Which solvable potential comes closest to a harmonic trap with a soft Coulomb centre?

In the continuum in three dimensions, H = −½∇² + V(r) (ħ = 1, unit mass), with V(r) = r²/2 − 20/√(1 + r²). With n radial nodes, bound the levels (n = 0, ℓ = 0), (n = 1, ℓ = 0), (n = 0, ℓ = 2) and (n = 2, ℓ = 0) by pointwise comparison with solvable potentials. Errors, in brackets, are relative to the kinetic energy.

Bounds are rounded outwards (lower ones down, upper ones up). Errors and the gap come from the printed numbers.

Let U be V plus the centrifugal term. If U − W ≥ c everywhere, min–max puts each level above c plus W's level, and U − W ≤ c puts it below. Each c is proved in interval arithmetic, for rounded parameters. Only some of the forms tried are listed. On each side the last is the best, leaving aside any that barely improves on a simpler one. Errors are measured from the middle of the node count's interval.

For n = 0, ℓ = 0, U = r²/2 − 20/√(1 + r²), and a validated node count gives −14.2366 < E < −14.2365, with a kinetic energy near 2.42.
- The Coulomb form, W = ½[s(s − 1)/r² − b/r], has the level ½[−b²/(2n + 2s)²]. With s = 1 and b = 3.96: W = −1.98/r and U − W ≥ −13.805, tightest at r ≈ 0.51. Adding ½[−(3.96/2)²] ≈ −1.960 gives E ≥ −15.77 (63%).
- The Pöschl–Teller form, W = ½[α²s(s − 1)/sinh²(αr) − α²b(b + 1) sech²(αr)], has the level ½[−α²(b − s − 2n)²] if b > s + 2n. With α = 0.88, s = 0.99 and b = 5.2: W = −0.00383328/sinh²(0.88r) − 12.483328 sech²(0.88r) and U − W ≥ −7.4069, tightest at r ≈ 0.33 and 0.83. Adding ½[−(0.88·4.21)²] ≈ −6.8628 gives E ≥ −14.270 (1.4%).
- From below, the search found no gain from moving s away from 1 in the Coulomb form.
- The oscillator form, W = ½[s(s − 1)/r² + b²r²], has the level ½[b(4n + 2s + 1)]. With s = 1 and b = 3.59: W = 6.44405r² and U − W ≤ −19.28, tightest at r ≈ 0.64. Adding ½[3.59·3] ≈ 5.385 gives E ≤ −13.89 (14%).
- From above, the search found no gain from moving s away from 1 in the oscillator form.
The gap is 16%. This is how far the two best curves lie from U:
r | 0.16 | 0.34 | 0.59 | 0.91 | 1.3
probability inside r | 2% | 15% | 49% | 85% | 98%
Pöschl–Teller, below | 0.102 | 0.00008 | 0.011 | 0.005 | 0.236
oscillator, above | 0.621 | 0.343 | 0.015 | 0.434 | 2.960

For n = 1, ℓ = 0, U = r²/2 − 20/√(1 + r²), and a validated node count gives −8.826 < E < −8.825, with a kinetic energy near 3.91.
- Pöschl–Teller, with α = 0.74, s = 0.99 and b = 6.97: W = −0.00271062/sinh²(0.74r) − 15.20983642 sech²(0.74r) and U − W ≥ −4.6, tightest at r ≈ 0.23 and 1.4. Adding ½[−(0.74·3.98)²] ≈ −4.337 gives E ≥ −8.94 (2.9%).
- Oscillator, with s = 1 and b = 2.55: W = 3.25125r² and U − W ≤ −16.76, tightest at r ≈ 1.2. Adding ½[2.55·7] ≈ 8.925 gives E ≤ −7.83 (25%).
- The trigonometric Rosen–Morse form, W = ½[s(s − 1)α²/sin²(αr) − bα cot(αr)], has the level ½[−b²/(2n + 2s)² + α²(n + s)²] inside a wall at π/α. With α = 1.2, s = 1.67 and b = 8.51: W = 0.805608/sin²(1.2r) − 5.106 cot(1.2r) and U − W ≤ −12.004, tightest at r ≈ 0.28 and 1.5. Adding ½[3.204² − (8.51/5.34)²] ≈ 3.863 gives E ≤ −8.14 (18%).

For n = 0, ℓ = 2, U = r²/2 − 20/√(1 + r²) + 3/r², and a validated node count gives −8.3156 < E < −8.3155, with a kinetic energy near 4.22.
- Coulomb, with s = 3 and b = 17.2: W = 3/r² − 8.6/r and U − W ≥ −5.053, tightest at r ≈ 1.0. Adding ½[−(17.2/6)²] ≈ −4.109 gives E ≥ −9.17 (20%).
- Pöschl–Teller, with α = 0.65, s = 2.88 and b = 7.88: W = 1.143792/sinh²(0.65r) − 14.782092 sech²(0.65r) and U − W ≥ −3.0771, tightest at r ≈ 0.72 and 1.4. Adding ½[−(0.65·5)²] ≈ −5.2813 gives E ≥ −8.359 (1.0%).
- Oscillator, with s = 3 and b = 2.56: W = 3/r² + 3.2768r² and U − W ≤ −16.795, tightest at r ≈ 1.2. Adding ½[2.56·7] ≈ 8.960 gives E ≤ −7.83 (12%).
- Trigonometric Rosen–Morse, with α = 0.74, s = 4.03 and b = 23.3: W = 3.34334442/sin²(0.74r) − 8.621 cot(0.74r) and U − W ≤ −8.5213, tightest at r ≈ 0.74 and 1.5. Adding ½[2.9822² − (23.3/8.06)²] ≈ 0.26834 gives E ≤ −8.252 (1.5%).

For n = 2, ℓ = 0, U = r²/2 − 20/√(1 + r²), and a validated node count gives −4.930 < E < −4.929, with a kinetic energy near 4.74.
- Pöschl–Teller, with α = 0.6, s = 0.97 and b = 9.55: W = −0.005238/sinh²(0.6r) − 18.13545 sech²(0.6r) and U − W ≥ −1.411, tightest at r ≈ 0.26 and 2.0. Adding ½[−(0.6·4.58)²] ≈ −3.776 gives E ≥ −5.19 (5.5%).
- Oscillator, with s = 1 and b = 1.89: W = 1.78605r² and U − W ≤ −13.856, tightest at r ≈ 1.7. Adding ½[1.89·11] ≈ 10.395 gives E ≤ −3.46 (31%).
- Trigonometric Rosen–Morse, with α = 0.84, s = 2.08 and b = 14.3: W = 0.79252992/sin²(0.84r) − 6.006 cot(0.84r) and U − W ≤ −8.39, tightest at r ≈ 0.34 and 2.1. Adding ½[3.4272² − (14.3/8.16)²] ≈ 4.337 gives E ≤ −4.05 (19%).

By these comparisons, the step from (n = 1, ℓ = 0) up to (n = 0, ℓ = 2) is between −0.22 and 0.69, which leaves their order open.